A local energy with a node for a cosh-type well on the line

(a) A particle on the line has H = −d²/dx² + V with V = (1/2) cosh⁴x − 16 sech²x (ħ²/2m = 1). E₀ < E₁ < … are its levels among even states. Bound the excited level E₁.
(b) As in (a), with V = 2 cosh⁴x − 16 sech²x.
(c) As in (a), with V = 4 cosh⁴x − 16 sech²x.

Bounds are rounded outwards (lower ones down, upper ones up). Gaps and percentages come from the rounded numbers as printed.

(a) Put y = sech²x ∈ (0, 1], so that y′ = −2y tanh x, tanh²x = 1 − y and V = 1/(2y²) − 16y.

Let ξ = P exp(−∫W dx) have one node in x > 0. States that vanish at ξ's node form a subspace of codimension one, on which Barta's argument works on each side, so E₁ ≥ inf U with U = Hξ/ξ = V + W′ − W² + (2WP′ − P″)/P. W is chosen to cancel the pole, and primes mean d/dx.

Take P = y − 7/8 and W = (5/2) tanh x. Then
  2WP′ − P″ = 16y² − 14y = 16y(y − 7/8)
  V + W′ − W² = 1/(2y²) − 25/4 − 29y/4
  U = 1/(2y²) − 25/4 + 35y/4
  y²(U − 1/16) = 1/2 − 101y²/16 + 35y³/4 = (y − 1/2)²(23/16 + 35y/4) + (y − 3/8)² ≥ 0
so E₁ ≥ 1/16 > 0.06.

Upper bound. The eigenvalues of H on any two-dimensional subspace, its Ritz values, lie above E₀ and E₁ in turn. Take φ = sech⁴x and the orthogonal χ = (y − 8/9)φ. Matrix elements are taken as (g, Hh) = ∫(g′h′ + Vgh). Averaging over the normalized φ², ⟨yⁿ⁺¹⟩/⟨yⁿ⟩ = 2(n + 4)/(2n + 9), so ⟨1/y²⟩ = 35/24, ⟨1/y⟩ = 7/6, ⟨y⟩ = 8/9, ⟨y²⟩ = 80/99 and ⟨y³⟩ = 320/429. Then
  (φ, Hφ) = ⟨1/(2y²) + 16 − 32y⟩ = 35/48 + 16 − 256/9 = −1687/144
  (φ, Hχ) = ⟨−4/(9y²) + 1/(2y) − 128/9 + 472y/9 − 40y²⟩ = −35/54 + 7/12 − 128/9 + 3776/81 − 3200/99 = 25/3564
  (χ, Hχ) = ⟨32/(81y²) − 8/(9y) + 2129/162 − 5504y/81 + 964y²/9 − 52y³⟩ = 140/243 − 28/27 + 2129/162 − 44032/729 + 77120/891 − 1280/33 = 755/16038
  ‖χ‖² = ⟨64/81 − 16y/9 + y²⟩ = 64/81 − 128/81 + 80/99 = 16/891
The Ritz values solve (E + 1687/144)(E − 755/288) = 625/228096, so E₀ ≤ −291/64 − √((4129/576)² + 625/228096) < −11.71 and E₁ ≤ −291/64 + √((4129/576)² + 625/228096) < 2.63.

So 0.06 ≤ E₁ ≤ 2.63, a gap of 19% of the spacing E₁ − E₀ (13.6). Numerically (uncertified) E₁ ≈ 1.846. On the same scale the lower bound misses it by 13%, and the upper by 5.8%.

(b) Put y = sech²x ∈ (0, 1], so that y′ = −2y tanh x, tanh²x = 1 − y and V = 2/y² − 16y.

Take P = y − 9/10 and W = (7/2) tanh x. Then
  2WP′ − P″ = 20y² − 18y = 20y(y − 9/10)
  V + W′ − W² = 2/y² − 49/4 − y/4
  U = 2/y² − 49/4 + 79y/4
  y²(U − 41/8) = 2 − 139y²/8 + 79y³/4 = (y − 3/5)²(479/440 + 79y/4) + (288/55)(y − 133/240)² ≥ 0
so E₁ ≥ 41/8 > 5.1.

Upper bound. Take φ = sech⁵x and the orthogonal χ = (y − 10/11)φ. Averaging over the normalized φ², ⟨yⁿ⁺¹⟩/⟨yⁿ⟩ = 2(n + 5)/(2n + 11), so ⟨1/y²⟩ = 21/16, ⟨1/y⟩ = 9/8, ⟨y⟩ = 10/11, ⟨y²⟩ = 120/143 and ⟨y³⟩ = 112/143. Then
  (φ, Hφ) = ⟨2/y² + 25 − 41y⟩ = 21/8 + 25 − 410/11 = −849/88
  (φ, Hχ) = ⟨−20/(11y²) + 2/y − 250/11 + 795y/11 − 51y²⟩ = −105/44 + 9/4 − 250/11 + 7950/121 − 6120/143 = 131/3146
  (χ, Hχ) = ⟨200/(121y²) − 40/(11y) + 2742/121 − 11800y/121 + 1559y²/11 − 65y³⟩ = 525/242 − 45/11 + 2742/121 − 118000/1331 + 187080/1573 − 560/11 = 3717/34606
  ‖χ‖² = ⟨100/121 − 20y/11 + y²⟩ = 100/121 − 200/121 + 120/143 = 20/1573
The Ritz values solve (E + 849/88)(E − 3717/440) = 17161/125840, so E₀ ≤ −3/5 − √((3981/440)² + 17161/125840) < −9.6 and E₁ ≤ −3/5 + √((3981/440)² + 17161/125840) < 8.5.

So 5.1 ≤ E₁ ≤ 8.5, a gap of 20% of the spacing E₁ − E₀ (17.4). Numerically (uncertified) E₁ ≈ 7.77. On the same scale the lower bound misses it by 15%, and the upper by 4.2%.

(c) Put y = sech²x ∈ (0, 1], so that y′ = −2y tanh x, tanh²x = 1 − y and V = 4/y² − 16y.

Take P = y − 11/12 and W = (9/2) tanh x. Then
  2WP′ − P″ = 24y² − 22y = 24y(y − 11/12)
  V + W′ − W² = 4/y² − 81/4 + 35y/4
  U = 4/y² − 81/4 + 131y/4
  y²(U − 669/64) = 4 − 1965y²/64 + 131y³/4 = (y − 5/8)²(655/64 + 131y/4) + 9/4096 ≥ 0
so E₁ ≥ 669/64 > 10.4.

Upper bound. Take φ = sech⁶x and the orthogonal χ = (y − 12/13)φ. Averaging over the normalized φ², ⟨yⁿ⁺¹⟩/⟨yⁿ⟩ = 2(n + 6)/(2n + 13), so ⟨1/y²⟩ = 99/80, ⟨1/y⟩ = 11/10, ⟨y⟩ = 12/13, ⟨y²⟩ = 56/65 and ⟨y³⟩ = 896/1105. Then
  (φ, Hφ) = ⟨4/y² + 36 − 52y⟩ = 99/20 + 36 − 48 = −141/20
  (φ, Hχ) = ⟨−48/(13y²) + 4/y − 432/13 + 96y − 64y²⟩ = −297/65 + 22/5 − 432/13 + 1152/13 − 3584/65 = 1/13
  (χ, Hχ) = ⟨576/(169y²) − 96/(13y) + 5860/169 − 1728y/13 + 2368y²/13 − 80y³⟩ = 3564/845 − 528/65 + 5860/169 − 20736/169 + 132608/845 − 14336/221 = 1936/14365
  ‖χ‖² = ⟨144/169 − 24y/13 + y²⟩ = 144/169 − 288/169 + 56/65 = 8/845
The Ritz values solve (E + 141/20)(E − 242/17) = 5/8, so E₀ ≤ 2443/680 − √((7237/680)² + 5/8) < −7.0 and E₁ ≤ 2443/680 + √((7237/680)² + 5/8) < 14.3.

So 10.4 ≤ E₁ ≤ 14.3, a gap of 19% of the spacing E₁ − E₀ (20.7). Numerically (uncertified) E₁ ≈ 13.56. On the same scale the lower bound misses it by 15%, and the upper by 3.6%.